Casimir inequalities for a spin-(½, ½, ½, 5/2) Heisenberg strip with four sites, one triangle and one square per cell

Each cell n ∈ ℤ has spins aₙ, bₙ, cₙ and dₙ of lengths ½, ½, ½ and 5/2 (ħ = 1), and

H = Σₙ [4 (aₙ·bₙ + aₙ·dₙ + dₙ·aₙ₊₁ + cₙ·aₙ₊₁) + 3 (aₙ·cₙ + bₙ·cₙ)].

Bound the ground-state energy per cell, e, in exact rationals by adding angular momenta.

Bounds and percentage ranges are rounded outwards (lower ends down, upper ends up), but a fraction's decimal after ≈ is rounded to the nearest. The gap and percentages come from the printed bounds.

Averaged over n, let x = ⟨aₙ·bₙ⟩, y = ⟨aₙ·cₙ⟩, z = ⟨aₙ·dₙ⟩, u = ⟨dₙ·aₙ₊₁⟩, v = ⟨bₙ·cₙ⟩ and w = ⟨cₙ·aₙ₊₁⟩, so that e = 4x + 3y + 4z + 4u + 3v + 4w. A block here is two groups of spins, with one coupling inside each and one between them. The pairs in a group of total length A add up to [A(A + 1) − Σs(s + 1)]/2, and groups of lengths A ≥ B have a scalar product in [−B(A + 1), AB]. A block's lowest level is a linear inequality on the means, and a linear program combines these.

Single bonds give x ≥ −3/4, y ≥ −3/4, z ≥ −7/4, u ≥ −7/4, v ≥ −3/4 and w ≥ −3/4, so e ≥ −3 − 9/4 − 7 − 7 − 9/4 − 3 = −49/2 = −24.5.

Blocks of three spins:
- (a₁ + b₁ + c₁)² ≥ 3/4 (spin ½ or more) puts its three pairs' sum at or above (3/4 − 3×3/4)/2, so x + y + v ≥ −3/4 (the last optimum had −9/4).
- a₁·(b₁ + d₁) ≥ −½×(3 + 1), so x + z ≥ −2 (was −5/2).
- a₂·(d₁ + d₂) ≥ −½×(5 + 1), so z + u ≥ −3 (was −7/2).
- a₂·(c₁ + d₂) ≥ −½×(3 + 1), so z + w ≥ −2 (was −5/2).
- a₂·(c₁ + d₁) ≥ −½×(3 + 1), so u + w ≥ −2 (was −5/2).
Then e = 3(x + y + v) + (x + z) + (3/2)(z + u) + (3/2)(z + w) + (5/2)(u + w) ≥ −9/4 − 2 − 9/2 − 3 − 5 = −67/4 = −16.75. An optimal point is x = −1/2, y = 1/4, z = −3/2, u = −3/2, v = −1/2, w = −1/2.

Blocks of four spins:
- a₂·(d₁ + b₂ + d₂) ≥ −½×(11/2 + 1), so x + z + u ≥ −13/4 (was −7/2).
- a₂·(c₁ + b₂ + d₂) ≥ −½×(7/2 + 1), so x + z + w ≥ −9/4 (was −5/2).
- a₂·(c₁ + d₁ + b₂) ≥ −½×(7/2 + 1), so x + u + w ≥ −9/4 (was −5/2).
- a₂·(c₁ + d₁ + d₂) ≥ −½×(11/2 + 1), so z + u + w ≥ −13/4 (was −7/2).
Then e = 3(x + y + v) + (1/3)(x + z + u) + (1/3)(x + z + w) + (1/3)(x + u + w) + (10/3)(z + u + w) ≥ −9/4 − 13/12 − 3/4 − 3/4 − 65/6 = −47/3 ≈ −15.6667. An optimal point is x = −5/12, y = −5/12, z = −17/12, u = −17/12, v = 1/12, w = −5/12.

Blocks of five spins:
- a₂·(c₁ + d₁ + b₂ + d₂) ≥ −½×(6 + 1), so x + z + u + w ≥ −7/2 (was −11/3).
Then e = 3(x + y + v) + (x + z + u + w) + 3(z + u + w) ≥ −9/4 − 7/2 − 39/4 = −31/2 = −15.5. An optimal point is x = −1/4, y = 1/4, z = −7/4, u = −5/4, v = −3/4, w = −1/4. Such blocks of six gain nothing in x, y, z, u, v and w alone.

All two-group blocks of up to six among seven consecutive spins (ordered a₁, b₁, c₁, d₁, a₂, …), with 24 unknowns, give e ≥ −15 from 9 inequalities, a separate certificate that is not printed.

From above, take products of blocks in which two groups at full length are coupled to their least total spin. The projection theorem gives the moments, and a bond between blocks has their product. Periods of 1 and 2 cells were searched.
- Single spins, repeated every cell: point a₁ up and b₁, c₁, d₁ down. Then x = −1/4, y = −1/4, z = −5/4, u = −5/4, v = 1/4 and w = −1/4, so e ≤ −12.
- Pairs, repeated every cell: couple b₁ with c₁ to a singlet, so that ⟨b₁·c₁⟩ = −3/4; couple d₁ with a₂ to total spin 2, pointing up, so that ⟨d₁·a₂⟩ = −7/4, ⟨dᶻ₁⟩ = 7/3 and ⟨aᶻ₂⟩ = −1/3. Then x = 0, y = 0, z = −7/9, u = −7/4, v = −3/4 and w = 0, so e ≤ −445/36 ≈ −12.3611.
- Up to five spins, repeated every two cells: couple b₁ with c₁ to a singlet, so that ⟨b₁·c₁⟩ = −3/4; likewise b₂ with c₂; couple d₁ + d₂ (spin 5) with a₂ + a₃ (spin 1) to total spin 4, pointing up, so that, for example, ⟨d₁·a₂⟩ = −3/2, ⟨dᶻ₁⟩ = 12/5 and ⟨aᶻ₂⟩ = −2/5. Then x = 0, y = 0, z = (−24/25 − 3/2)/2 = −123/100, u = −3/2, v = −3/4 and w = 0, so e ≤ −1317/100 = −13.17.

Numerically, locally translation-invariant density matrices on 9 spins certify e ≥ −14.511 (2 s for the best cluster tried), and a matrix-product state of bond dimension 32 certifies e ≤ −14.442 (1 s). The gap between the rational bounds −15 (from all two-group blocks) and −1317/100 is 1.83, about 13% of |e| ≈ 14.442. By the numerical bounds, the rational lower bound's own error is 26 to 31% of that gap.

The matrix-product state has x = 0.077, y = −0.093, z = −1.472, u = −1.472, v = −0.680 and w = −0.164 (uncertified). Its excess over −31/2 is the sum of each inequality's slack times its multiplier:

inequality | slack | multiplier | product
x + y + v ≥ −3/4 | 0.054 | 3 | 0.162
x + z + u + w ≥ −7/2 | 0.469 | 1 | 0.469
z + u + w ≥ −13/4 | 0.142 | 3 | 0.426

These products, from the rounded means, add up to 1.057.

With coupling J on the x, z, u and w bonds, e = Jx + 3y + Jz + Ju + 3v + Jw. Keep to coupled pairs. Other blocks then matter too:
- c₁·(a₁ + b₁) ≥ −½×(1 + 1), so y + v ≥ −1.

J | optimal x, y, z, u, v, w | e ≥
0 to 3 | 1/4, −1/4, −7/4, −5/4, −3/4, −1/4 | −3 − 3J
3 to 12 | −1/4, −1/4, −7/4, −5/4, −1/4, −1/4 | −3/2 − (7/2)J